Ising model on the hcp lattice, with J₁, J₁′, J₄ and Y

The infinite hcp lattice consists of the integer points (x, y, z) with x − y ≡ 0 mod 3 for even z and x − y ≡ 1 mod 3 for odd z, with metric R² = x² + xy + y² + 2z². Each site has a spin σ = ±1, and H = Σ J σᵢσⱼ + Σ Y σᵢσⱼσₖσₗ, counting each pair once, with couplings labelled by symmetry class. Y acts on every image of the tetrahedron (0,0,0), (1,1,0), (1,0,1), (0,2,1) (6 per site).

class | R² | example | pairs per site
1 | 3 | (0,0,0) to (1,1,0), Δz = 0 | 3
1′ | 3 | (0,0,0) to (1,0,1), Δz = ±1 | 3
4 | 9 | (0,0,0) to (2,1,1), Δz = ±1 | 6

Bound the ground-state energy per site, E₀, for (J₁, J₁′, J₄, Y) = (5, −1, 1, −2), (−6, −5, 2, 1), (3, −2, 2, −1), (8, −5, −2, −2) and (5, −3, −1, −1).

With spatial averages C = ⟨σᵢσⱼ⟩ and U = ⟨σᵢσⱼσₖσₗ⟩, the energy per site is E = 3J₁C₁ + 3J₁′C₁′ + 6J₄C₄ + 6YU. An inequality that holds in every state of a small cluster can be averaged over all the cluster's symmetry images. That makes it a linear constraint on these moments in any configuration, periodic or not. Below, a, b, c, … are the values on a cluster's sites, in order, and brackets give the classes of their pairs. Each step adds a constraint that the last optimum violates, and minimizes E again. The steps were picked from a wider search, with the final certificate known.

For (5, −1, 1, −2), E = 15C₁ − 3C₁′ + 6C₄ − 12U. Term by term, E ≥ −36 at the moments (C₁, C₁′, C₄, U) = (−1, 1, −1, 1).
On the equilateral triangle a (0,0,0), b (1,1,0), c (−1,2,0) [all pairs in class 1], ⟨(a+b+c)²⟩ = 3 + 6C₁ ≥ 1, as the sum is odd, so L₁ = 1 + 3C₁ ≥ 0. It was −2 at the last optimum; now linear programming gives E ≥ −26 at (−1/3, 1, −1, 1).
On the triangle a (0,0,0), b (−1,2,0), c (2,1,1) [ab in class 1; ac, bc in 4], (a+b+c)² ≥ 1 gives L₂ = 1 + C₁ + 2C₄ ≥ 0. It was −4/3; now E ≥ −22 at (−1/3, 1, −1/3, 1).
On (0,0,0), (1,1,0), (1,0,1) [ab in 1; ac, bc in 1′], (a+b−c)² ≥ 1 gives L₃ = 1 + C₁ − 2C₁′ ≥ 0. It was −4/3; now E ≥ −20 at (−1/3, 1/3, −1/3, 1).
On a (0,0,0), b (1,1,0), c (−1,2,0), d (1,0,1), e (0,2,1), add these lines, whose means follow the arrows:
  ac → C₁
  −(abde + bcde) → −2U
Over 2⁵ states the least sum is −1, so L₄ = 1 + C₁ − 2U ≥ 0. It was −4/3; now E ≥ −12 at (−1/3, 1/3, −1/3, 1/3).
The certificate is E + 12 = (3/2)L₁ + 3L₂ + (3/2)L₃ + 6L₄, in which no term is negative. From above, a search of periodic cells suggests σ = −1 only where y ≡ 0, 1 mod 4 (8-site cell). Per cell 16 of 24, 8 of 24 and 32 of 48 pairs are antiparallel, which matches the optimum, so E₀ = −12.
Relative to the ordering energy (a uniformly random configuration’s energy minus this one’s), 12, the gap went 200%, 117%, 83%, 67%, 0, and dropping one constraint reopens it to 25% (L₁), 33% (L₂), 17% (L₃) or 67% (L₄). For general couplings the multipliers are (2J₁ + J₁′ − 2J₄ + 2Y)/2 on L₁, 3J₄ on L₂, −3J₁′/2 on L₃ and −3Y on L₄. Varying Y alone, the proof holds for −7/2 ≤ Y ≤ 0. Below −7/2 the structure is beaten by σ = +1 only where 2x − 4y + 7z ≡ 0, 1, 2, 3, 6, 11 mod 14 (14-site cell), with moments (−1/7, 3/7, −3/7, 3/7).

For (−6, −5, 2, 1), E = −18C₁ − 15C₁′ + 12C₄ + 6U. With L₁ to L₄, E ≥ −51 at (1, 1, −1, −1).
On (0,0,0), (1,1,0), (0,−1,1) [ab in 1; ac in 1′; bc in 4], (b+c−a)² ≥ 1 gives L₅ = 1 − C₁ − C₁′ + C₄ ≥ 0. It was −2; now E ≥ −27 at (1, 1, 1, −1).
On the tetrahedron a (0,0,0), b (1,1,0), c (1,0,1), d (0,2,1), add:
  −(ab + cd) → −2C₁
  abcd → U
Over 2⁴ states the least sum is −1, so L₆ = 1 − 2C₁ + U ≥ 0. It was −2; now E ≥ −39/2 at (0, 1/2, −1/2, −1).
On the sites of L₆, add:
  −(ac + bd) → −2C₁′
  abcd → U
Over 2⁴ states the least sum is −1, so L₇ = 1 − 2C₁′ + U ≥ 0. It was −1; now E ≥ −87/5 at (1/5, 1/5, −3/5, −3/5).
On the regular octahedron a (0,0,0), b (1,1,0), c (−1,2,0), d (1,0,1), e (−1,1,1), f (0,2,1), add:
  abde + abdf + acde + acef + bcdf + bcef → 6U
Over 2⁶ states the least sum is −2, so L₈ = 1 + 3U ≥ 0. It was −4/5; now E ≥ −17 at (1/3, 1/3, −1/3, −1/3).
The certificate is E + 17 = 12L₅ + 3L₆ + (3/2)L₇ + (1/2)L₈. Take σ = −1 only where x − y + 2z ≡ 0, 1 mod 4 (8-site cell). Per cell 8 of 24, 8 of 24 and 32 of 48 pairs are antiparallel, which matches the optimum, so E₀ = −17.
Relative to the ordering energy, 17, the gap went 200%, 59%, 15%, 2.4%, 0, and dropping one constraint reopens it to 129% (L₅), 24% (L₆), 5.9% (L₇) or 2.4% (L₈). The simpler choice of σ = −1 only where x − y ≡ 0, 1, 3 mod 9 (6-site cell) has moments (1/9, 1/3, −5/9, −1/3), so the certificate's nonzero term is L₆ = 4/9, and it lies 3·(4/9) = 4/3 above the lower bound.

For (3, −2, 2, −1), E = 9C₁ − 6C₁′ + 12C₄ − 6U. With L₁ to L₈, E ≥ −12 at (0, 1/2, −1/2, 1/2).
On a (0,0,0), b (1,1,0), c (−1,2,0), d (0,3,0), e (1,0,1), f (−1,1,1), g (2,1,1), k (0,2,1), add:
  ac + ef − (bc + ek) → 0, in class 1
  −2(bg + dk) → −4C₁′
  2(ag + cg + de + df) → 8C₄
  2bdgk − (abef + abek + acfk + bcfk) → −2U
Over 2⁸ states the least sum is −6, so L₉ = 3 − 2C₁′ + 4C₄ − U ≥ 0. It was −1/2; now E ≥ −81/7 at (−1/7, 3/7, −3/7, 3/7).
The certificate is E + 81/7 = (30/7)L₂ + (15/7)L₃ + (18/7)L₄ + (6/7)L₉. Take σ = +1 only where 2x − 4y + 7z ≡ 0, 1, 2, 3, 6, 11 mod 14 (14-site cell). Per cell 24 of 42, 12 of 42 and 60 of 84 pairs are antiparallel, which matches the optimum, so E₀ = −81/7.
Relative to the ordering energy, 81/7, the gap went 3.7%, 0, and dropping one constraint reopens it to 12% (L₂), 12% (L₃), 30% (L₄) or 3.7% (L₉). As C₁ = −1/7 + (4/7)L₂ + (2/7)L₃ + (1/7)L₄ − (2/7)L₉, any configuration within ε of E₀ has −1/7 − (1/3)ε ≤ C₁ ≤ −1/7 + (2/15)ε.

For (8, −5, −2, −2), E = 24C₁ − 15C₁′ − 12C₄ − 12U. With L₁ to L₉, E ≥ −29 at (−1/3, 1/3, 1, 1/3).
On the sites of L₂, (a+b−c)² ≥ 1 gives L₁₀ = 1 + C₁ − 2C₄ ≥ 0. It was −4/3; now E ≥ −21 at (−1/3, 1/3, 1/3, 1/3).
On a (0,0,0), b (1,1,0), c (1,0,1), d (2,1,1), e (0,2,1), add:
  ab + cd + de → 3C₁
  −(ac + bc + bd) → −3C₁′
  −ad → −C₄
  −abce → −U
Over 2⁵ states the least sum is −2, so L₁₁ = 2 + 3C₁ − 3C₁′ − C₄ − U ≥ 0. It was −2/3; now E ≥ −53/3 at (−1/3, 1/9, 1/3, 1/3).
On a (0,0,0), b (1,1,0), c (−1,2,0), d (1,0,1), e (2,1,1), f (0,2,1), add:
  ab + ac + bc + de + ef → 5C₁
  −(bd + bf) − 2be → −4C₁′
  −(ae + ce) → −2C₄
  −(abdf + bcdf) → −2U
Over 2⁶ states the least sum is −3, so L₁₂ = 3 + 5C₁ − 4C₁′ − 2C₄ − 2U ≥ 0. It was −4/9; now E ≥ −16 at (−1/3, 0, 1/3, 1/3).
On a (2,−1,0), b (0,0,0), c (1,1,0), d (−1,2,0), e (0,3,0), f (1,0,1), g (−1,1,1), k (2,1,1), l (0,2,1), add:
  2(fg + fl + gl) + ab + ac + bc + cd + ce + de + fk + kl → 14C₁
  −(af + bf + dl + el) − 2(cf + ck + cl) → −10C₁′
  −(ag + al + bk + dk + ef + eg) → −6C₄
  −(acfk + bcfg + bcfl + cdfl + cdgl + cekl) → −6U
Over 2⁹ states the least sum is −8, so L₁₃ = 4 + 7C₁ − 5C₁′ − 3C₄ − 3U ≥ 0. It was −1/3; now E ≥ −15 at (−1/3, −1/15, 1/3, 1/3).
The certificate is E + 15 = (3/2)L₄ + (3/2)L₁₀ + 3L₁₃. Take σ = +1 everywhere. Per cell 0 of 6, 0 of 6 and 0 of 12 pairs are antiparallel, and the moments are (1, 1, 1, 1), so E₀ = −15.
Relative to the ordering energy, 15, the gap went 93%, 40%, 18%, 6.7%, 0, and dropping one constraint reopens it to 13% (L₄), 13% (L₁₀) or 6.7% (L₁₃).

For (5, −3, −1, −1), E = 15C₁ − 9C₁′ − 6C₄ − 6U. With L₁ to L₁₃, E ≥ −42/5 at (−1/3, −1/15, 1/3, 1/3).
On a cluster of 13 sites, optimized weights (not listed), checked on all 2¹³ states, give L₁₄ = 5 + 9C₁ − 6C₁′ − 4C₄ − 4U ≥ 0. It was −4/15; now E ≥ −8 at (−1/3, 1/3, 1/3, −1/3).
The certificate is E + 8 = (1/2)L₁ + (3/2)L₁₄. Take σ = −1 only where x + y + z ≡ 0 mod 2 (4-site cell). Per cell 8 of 12, 4 of 12 and 8 of 24 pairs are antiparallel, which matches the optimum, so E₀ = −8.
Relative to the ordering energy, 8, the gap went 5.0%, 0, and dropping one constraint reopens it to 13% (L₁) or 5.0% (L₁₄). The simpler choice of σ = +1 everywhere has moments (1, 1, 1, 1), so the certificate's nonzero term is L₁ = 4, and it lies (1/2)·4 = 2 above the lower bound.

The searches whose results were kept took 2 s.